Lowest level of a polyomino of 15 squares with free, hard and attractive walls

A B · C D E
F G H I J K
L M N O · ·

In the union of these 15 unit squares, a particle has the energy ∫|∇ψ|² + ∮αψ², so that ∂ψ/∂n + αψ = 0 on the boundary. Here α = −1.5 along the bottom of LMNO and the right of EK; α = ∞ (hard, ψ = 0) along the left of AFL, the top of H and the left of C; and α = 0 (free, or Neumann) on every other wall. Bound the lowest eigenvalue λ, in the continuum, and decide its sign. How does λ respond to a change of one wall?

Bounds are rounded outwards (lower ones down, upper ones up). Gaps come from the printed numbers.

Along a straight run of squares, the energy per unit probability is at least the lowest level of an interval with the same length and end coefficients.

direction | runs | length | α at the ends | level ≥
along x | AB | 2 | 0, ∞ | 0.6168
along x | CDE | 3 | −1.5, ∞ | −2.2489
along x | FGHIJK | 6 | −1.5, ∞ | −2.2500
along x | LMNO | 4 | 0, ∞ | 0.1542
along y | AFL, BGM, CIO | 3 | −1.5, 0 | −2.2512
along y | DJ, EK | 2 | 0, 0 | 0
along y | HN | 2 | −1.5, ∞ | −2.2272

No square's two runs are cheaper than F's, so slicing gives λ ≥ −4.5012.

From above, try a piecewise bilinear ψ with these corner values:

 0  0  0  0  1  4 19
 0  0  0  0  1  4 19
 0  0  0  0  1  4 19
 0  0  1  1  1  ·  ·

Summed over A to O, ∫|∇ψ|² = (0 + 0 + 6 + 54 + 1350 + 0 + 0 + 0 + 6 + 54 + 1350 + 0 + 4 + 6 + 4)/6 = 1417/3 and ∫ψ² = (0 + 0 + 12 + 252 + 5436 + 0 + 0 + 0 + 12 + 252 + 5436 + 0 + 4 + 12 + 22)/36 = 5719/18. The integral of ψ² is 2173/3 where α = −1.5. So λ ≤ −11055/5719 ≤ −1.933.

Hersch's method gives each shared edge its own number p, and adds p∫ψ² over that edge to the energy on one side and −p∫ψ² on the other, which changes nothing in total. Each square then separates into intervals with these Robin coefficients at their ends (α at walls), and λ is at least the lowest square's level. The table gives each interval's two coefficients and its ground state, with rounded constants and coordinates measured within the square, and adds up the exact levels, each rounded down.

square | x ends: ground state | y ends: ground state | level ≥
A | (∞, −0.892): sin(0.563x) | (−1.477, 0): cosh(1.60(1−y)) | 0.3170 − 2.5665 = −2.2495
B | (0.892, 0): cos(0.825(1−x)) | (−1.603, 0): cosh(1.71(1−y)) | 0.6800 − 2.9281 = −2.2481
C | (∞, −1.603): sinh(1.43x) | (−0.194, 0): cosh(0.455(1−y)) | −2.0421 − 0.2073 = −2.2494
D | (1.603, −1.502): sinh(1.50x + 1.7) | (−0.009, 0): cosh(0.0950(1−y)) | −2.2406 − 0.0091 = −2.2497
E | (1.502, −1.5): sinh(1.50x + 3.6) | (0, 0): 1 | −2.2497
F | (∞, −0.997): sin(0.0948x) | (−1.501, 1.477): cosh(1.50(1−y) + 2.4) | 0.0089 − 2.2568 = −2.2479
G | (0.997, −0.311): sin(0.552x + 0.51) | (−1.598, 1.603): sinh(1.60(1−y) + 3.2) | 0.3047 − 2.5530 = −2.2483
H | (0.311, −0.963): cosh(1.09x + 0.29) | (−1.33, ∞): sinh(1.03(1−y)) | −1.1921 − 1.0578 = −2.2499
I | (0.963, −1.429): cosh(1.46x + 0.79) | (−0.256, 0.194): cosh(0.338(1−y) + 0.65) | −2.1344 − 0.1141 = −2.2485
J | (1.429, −1.499): cosh(1.50x + 1.8) | (0, 0.009): cos(0.0947y) | −2.2583 + 0.0089 = −2.2494
K | (1.499, −1.5): cosh(1.50x + 4.0) | (0, 0): 1 | −2.2502
L | (∞, −1): x | (−1.5, 1.501): sinh(1.50(1−y) + 4.0) | −2.2499
M | (1, −0.508): sinh(0.117x + 0.12) | (−1.5, 1.598): sinh(1.49(1−y) + 1.7) | −0.0138 − 2.2350 = −2.2488
N | (0.508, −0.317): sin(0.168x + 0.32) | (−1.5, 1.33): cosh(1.51(1−y) + 1.4) | 0.0281 − 2.2780 = −2.2499
O | (0.317, 0): cos(0.535(1−x)) | (−1.5, 0.256): cosh(1.59(1−y) + 0.16) | 0.2861 − 2.5362 = −2.2501

Hence λ ≥ −2.2502, set by K. Subdividing tightens this. Each row below uses the optimal p on its grid for the lower bound, and Rayleigh–Ritz with piecewise biquadratic functions for the upper one. The best trial state's kinetic energy is 2.25. Graded parts grow as 1:3:5:… from both ends.

parts per side | numbers p | functions | lower | upper | gap/kinetic energy | time
1 | 20 | 69 | −2.2499 | −2.2365 | 0.60% | 10 ms
2 equal | 100 | 259 | −2.2496 | −2.2483 | 0.058% | 20 ms
4 graded | 440 | 999 | −2.24944 | −2.24914 | 0.013% | 50 ms
8 graded | 1840 | 3919 | −2.249380 | −2.249337 | 0.0019% | 0.2 s
16 graded | 7520 | 15519 | −2.2493617 | −2.2493529 | 0.00039% | 1.1 s

The attraction pulls λ below zero, which the bilinear trial state is the first to prove.

With a single wall changed, the same two methods give these enclosures of λ, for seven of the ten walls.

wall | α | lower | upper
right of EK | −1.5 → 0 | −2.057 | −2.056
bottom of LMNO | −1.5 → 0 | −2.248 | −2.247
left of AFL | ∞ → 0 | −2.254 | −2.253
left of C | ∞ → 0 | −2.251 | −2.250
top of H | ∞ → 0 | −2.250 | −2.249
right of B | 0 → ∞ | −2.250 | −2.249
bottom of JK | 0 → ∞ | −2.032 | −2.026